Density-matrix bounds for quintet OsO as its bond stretches, (12e, 9o)

The bond length is set to r = 1.5, 1.74, 2.1, 2.5, 3, 3.5 and 4.4 Å. At each point H is the Coulomb Hamiltonian of 12 electrons in the 9 natural orbitals of a ⁵A₂ CASSCF/def2-SVP (core potential on Os) solution, with 6 inner orbitals (4 a₁, 1 b₁, 1 b₂) kept full. This finite model is defined by its integrals in double precision, and its lower bounds say nothing about the continuum.

Orbitals at 1.74 Å (C2v labels; main atomic weights):
1 (a₂): Os 5dδ
2 (b₁), 3 (b₂): π; O 2p 69%, Os 5d 31%
4 (a₁): σ; O 2p 68%, Os 5d 29%
5 (b₁), 6 (b₂): π*; Os 5d 68%, O 2p 30%
7 (a₁): σ on Os; Os 6s 74%, Os 5d 21%
8 (a₁): Os 5dδ
9 (a₁): σ*; Os 5d 43%, O 2p 29%

E(r) is H's lowest quintet eigenvalue, in millihartree (mEh) from −164.557 hartree. The correlation energy will mean its depth below Φ, the high-spin determinant of these orbitals with most weight in that state. How do the lower bounds hold up along this path, and what do they prove about its shape?

Energy bounds are rounded outwards (lower ones down, upper ones up). The gaps and percentages that follow come from the printed numbers.

⟨H⟩ is linear in the one- and two-electron density matrices (the moments), so its minimum under conditions that every state obeys is a lower bound, here certified in interval arithmetic. The minimizing moments are called the optimum. With annihilators a, occupations n = a†a and their total N, ⟨B†B⟩ ≥ 0 for any linear combination B of monomials aa (D), a†a† (Q) or a†a (G). For aaa (T1) or a†aa (T2), the three-electron terms cancel in ⟨B†B + BB†⟩ ≥ 0. T2′ is ⟨B†B + CC†⟩ ≥ 0, where C is of type a†aa and B adds single annihilators to it. The moments are averaged over the quintet (Ψ's below, too), and obey the sum rules ⟨S²⟩ = 6 and ⟨X(N − 12)⟩ = 0 for X = 1 or a†a.

Full CI gives the trial state Ψ (⁵A₂), which is numerically exact, so the gaps below are the lower bounds' own slack.
r | natural occupations | weight of Φ | correlation energy | E ≤
1.5 Å | 2.00 1.98 1.98 1.95 1.02 1.02 1.00 1.00 0.05 | 0.96 | 62.2 | −13.033
1.74 Å | 2.00 1.96 1.96 1.91 1.04 1.04 1.00 1.00 0.09 | 0.92 | 93.0 | −93.42
2.1 Å | 1.99 1.93 1.93 1.82 1.07 1.07 1.01 1.00 0.18 | 0.82 | 138 | −44.84
2.5 Å | 1.87 1.73 1.73 1.72 1.27 1.27 1.11 1.01 0.29 | 0.56 | 217 | 22.5
3 Å | 2.00 2.00 2.00 1.09 1.03 1.00 1.00 0.98 0.91 | 0.25 | 249 | 22.34
3.5 Å | 2.00 2.00 2.00 1.03 1.01 1.00 1.00 0.99 0.97 | 0.21 | 299 | 18.87
4.4 Å | 2.00 2.00 2.00 1.01 1.00 1.00 1.00 1.00 0.99 | 0.19 | 338 | 17.53
At 2.5 Å, 3 Å, 3.5 Å and 4.4 Å, Φ is a poor reference. It may lie well above the Hartree–Fock determinant, which would make the relative gaps there look smaller.

Lower bounds, with each gap as a share of the correlation energy:
r | DQ | DQG | DQG+T1 | DQG+T1+T2′
1.5 Å | −497 (778%) | −25.69 (20%) | −21.23 (13%) | −14.172 (1.8%)
1.74 Å | −843 (806%) | −114.2 (22%) | −109.64 (17%) | −96.75 (3.6%)
2.1 Å | −1160 (808%) | −85.5 (29%) | −83.6 (28%) | −60.01 (11%)
2.5 Å | −1724 (805%) | −34.9 (26%) | −33.6 (26%) | −5.9 (13%)
3 Å | −1987 (807%) | −7.5 (12%) | −6.5 (12%) | 5.64 (6.7%)
3.5 Å | −2127 (718%) | −4.9 (7.9%) | −4.5 (7.8%) | 5.44 (4.5%)
4.4 Å | −2283 (681%) | −4.6 (6.5%) | −4.6 (6.5%) | 4.97 (3.7%)
mean seconds | 0.08 | 0.1 | 0.3 | 3.0

Next is the DQG optimum, uncertified. An eigenvalue is the least value of a condition's mean square over B with coefficients of norm 1 (– if above −10⁻⁵). At every point another quintet is so close that the optimum may resemble a mixture of states.
r | DQG gap | largest difference from Ψ's occupations | T1 eigenvalue | T2 eigenvalue | gap closed by T1
1.5 Å | 12.657 | 0.21 | −0.013 | −0.016 | 35%
1.74 Å | 20.78 | 0.34 | −0.031 | −0.034 | 22%
2.1 Å | 40.66 | 0.53 | −0.035 | −0.057 | 4.7%
2.5 Å | 57.4 | 0.45 | −0.070 | −0.10 | 2.3%
3 Å | 29.84 | 0.68 | −0.087 | −0.16 | 3.4%
3.5 Å | 23.77 | 0.47 | −0.13 | −0.21 | 1.7%
4.4 Å | 22.13 | 0.45 | −0.17 | −0.26 | 0%

At 1.74 Å, Ψ has the leading weights |222211110⟩ 0.916, |212121111⟩ 0.019, |221112111⟩ 0.019 (digits are occupations of that point's natural orbitals, in order). The DQG optimum violates T1, for example on orbitals 4 [σ], 7 [σ on Os] and 9 [σ*]. For B = a₉↑a₇↓a₄↑ (braces are anticommutators), {B†, B} = n₄↑n₇↓n₉↑ + (1−n₄↑)(1−n₇↓)(1−n₉↑) = 1 − n₄↑ − n₇↓ − n₉↑ + n₄↑n₇↓ + n₄↑n₉↑ + n₇↓n₉↑ has the mean 0.003 in Ψ, but −0.008 in that optimum. Alone, this inequality gains next to nothing.

That optimum also violates T2, for example on orbitals 4 [σ], 8 [Os 5dδ] and 9 [σ*]. For B = a†₈↑a₉↑a₄↑, {B†, B} = n₄↑(1−n₈↑)n₉↑ + (1−n₄↑)n₈↑(1−n₉↑) = n₈↑ − n₄↑n₈↑ + n₄↑n₉↑ − n₈↑n₉↑ has the mean 0.004 in Ψ, but −0.007 in that optimum. Alone, this inequality gains next to nothing.

At 2.5 Å, where the DQG gap is largest in mEh, Ψ has the leading weights |222211110⟩ 0.564, |211222110⟩ 0.127, |112212210⟩ 0.044. The DQG optimum violates T1, for example on orbitals 4 [σ], 7 [σ on Os] and 9 [σ*]. Take B₁ = a₇↓a₇↑a₄↑ and B₂ = a₉↓a₉↑a₄↑.
rounded mean of | Ψ | DQG
{B₁†, B₁} = n₄↑n₇↑n₇↓ + (1−n₄↑)(1−n₇↑)(1−n₇↓) = 1 − n₄↑ − n₇↑ − n₇↓ + n₄↑n₇↑ + n₄↑n₇↓ + n₇↑n₇↓ | 0.096 | 0.315
{B₂†, B₂} = n₄↑n₉↑n₉↓ + (1−n₄↑)(1−n₉↑)(1−n₉↓) | 0.004 | −0.002
{B₁†, B₂} = [n₄↑ + (1−n₄↑)]a†₇↑a†₇↓a₉↓a₉↑ = a†₇↑a†₇↓a₉↓a₉↑ | −0.003 | −0.114
The last column's −0.002 for B₂ is already impossible, and the cross term makes it worse. For B = B₁ + 2B₂, ⟨B†B + BB†⟩ = 0.315 − 4×0.002 − 4×0.114 = −0.149, against 0.100 in Ψ. Alone, this 2×2 block gives E ≥ −34.6, closing 0.5% of the gap.

That optimum also violates T2, for example on orbitals 2 [π], 4 [σ] and 9 [σ*]. Take B₁ = a†₂↑a₉↑a₄↑ and B₂ = a†₂↓a₉↓a₄↑.
rounded mean of | Ψ | DQG
{B₁†, B₁} = (1−n₂↑)n₄↑n₉↑ + n₂↑(1−n₄↑)(1−n₉↑) = n₂↑ − n₂↑n₄↑ − n₂↑n₉↑ + n₄↑n₉↑ | 0.033 | 0.034
{B₂†, B₂} = (1−n₂↓)n₄↑n₉↓ + n₂↓(1−n₄↑)(1−n₉↓) | 0.025 | −0.001
{B₁†, B₂} = −[n₄↑ + (1−n₄↑)]a†₂↓a†₉↑a₉↓a₂↑ = −a†₂↓a†₉↑a₉↓a₂↑ | −0.007 | −0.031
The last column's −0.001 for B₂ is already impossible, and the cross term makes it worse. For B = B₁ + B₂, ⟨B†B + BB†⟩ = 0.034 − 0.001 − 2×0.031 = −0.029, against 0.044 in Ψ. Alone, this 2×2 block gains next to nothing.

At 4.4 Å, Ψ has the leading weights |222111111⟩ 0.250, |222211110⟩ 0.191, |222121101⟩ 0.188. The DQG optimum violates T1, for example on orbitals 4 [σ], 7 [Os 5dδ] and 9 [σ*]. Take B₁ = a₉↑a₇↑a₄↓ and B₂ = a₉↑a₇↓a₄↑.
rounded mean of | Ψ | DQG
{B₁†, B₁} = n₄↓n₇↑n₉↑ + (1−n₄↓)(1−n₇↑)(1−n₉↑) = 1 − n₄↓ − n₇↑ − n₉↑ + n₄↓n₇↑ + n₄↓n₉↑ + n₇↑n₉↑ | 0.104 | 0.066
{B₂†, B₂} = n₄↑n₇↓n₉↑ + (1−n₄↑)(1−n₇↓)(1−n₉↑) | 0.167 | −0.023
{B₁†, B₂} = [n₉↑ + (1−n₉↑)]a†₄↓a†₇↑a₇↓a₄↑ = a†₄↓a†₇↑a₇↓a₄↑ | 0.042 | 0.108
The last column's −0.023 for B₂ is already impossible, and the cross term makes it worse. For B = B₁ − B₂, ⟨B†B + BB†⟩ = 0.066 − 0.023 − 2×0.108 = −0.173, against 0.187 in Ψ. Alone, this 2×2 block gains next to nothing.

One point's lower bound and another's upper bound enclose E(4.4 Å) − E(1.74 Å), which the trial energies put at 110.95.
conditions | at least | at most | width over that
DQG | −4.6 − (−93.42) = 88.82 | 17.53 − (−114.2) = 131.73 | 39%
DQG+T1 | −4.6 − (−93.42) = 88.82 | 17.53 − (−109.64) = 127.17 | 35%
DQG+T1+T2′ | 4.97 − (−93.42) = 98.39 | 17.53 − (−96.75) = 114.28 | 14%
DQG proves that 1.74 Å is the lowest of these points in this orbital space, whereas DQ cannot rule out 1.5 Å, 2.1 Å, 2.5 Å, 3 Å, 3.5 Å or 4.4 Å.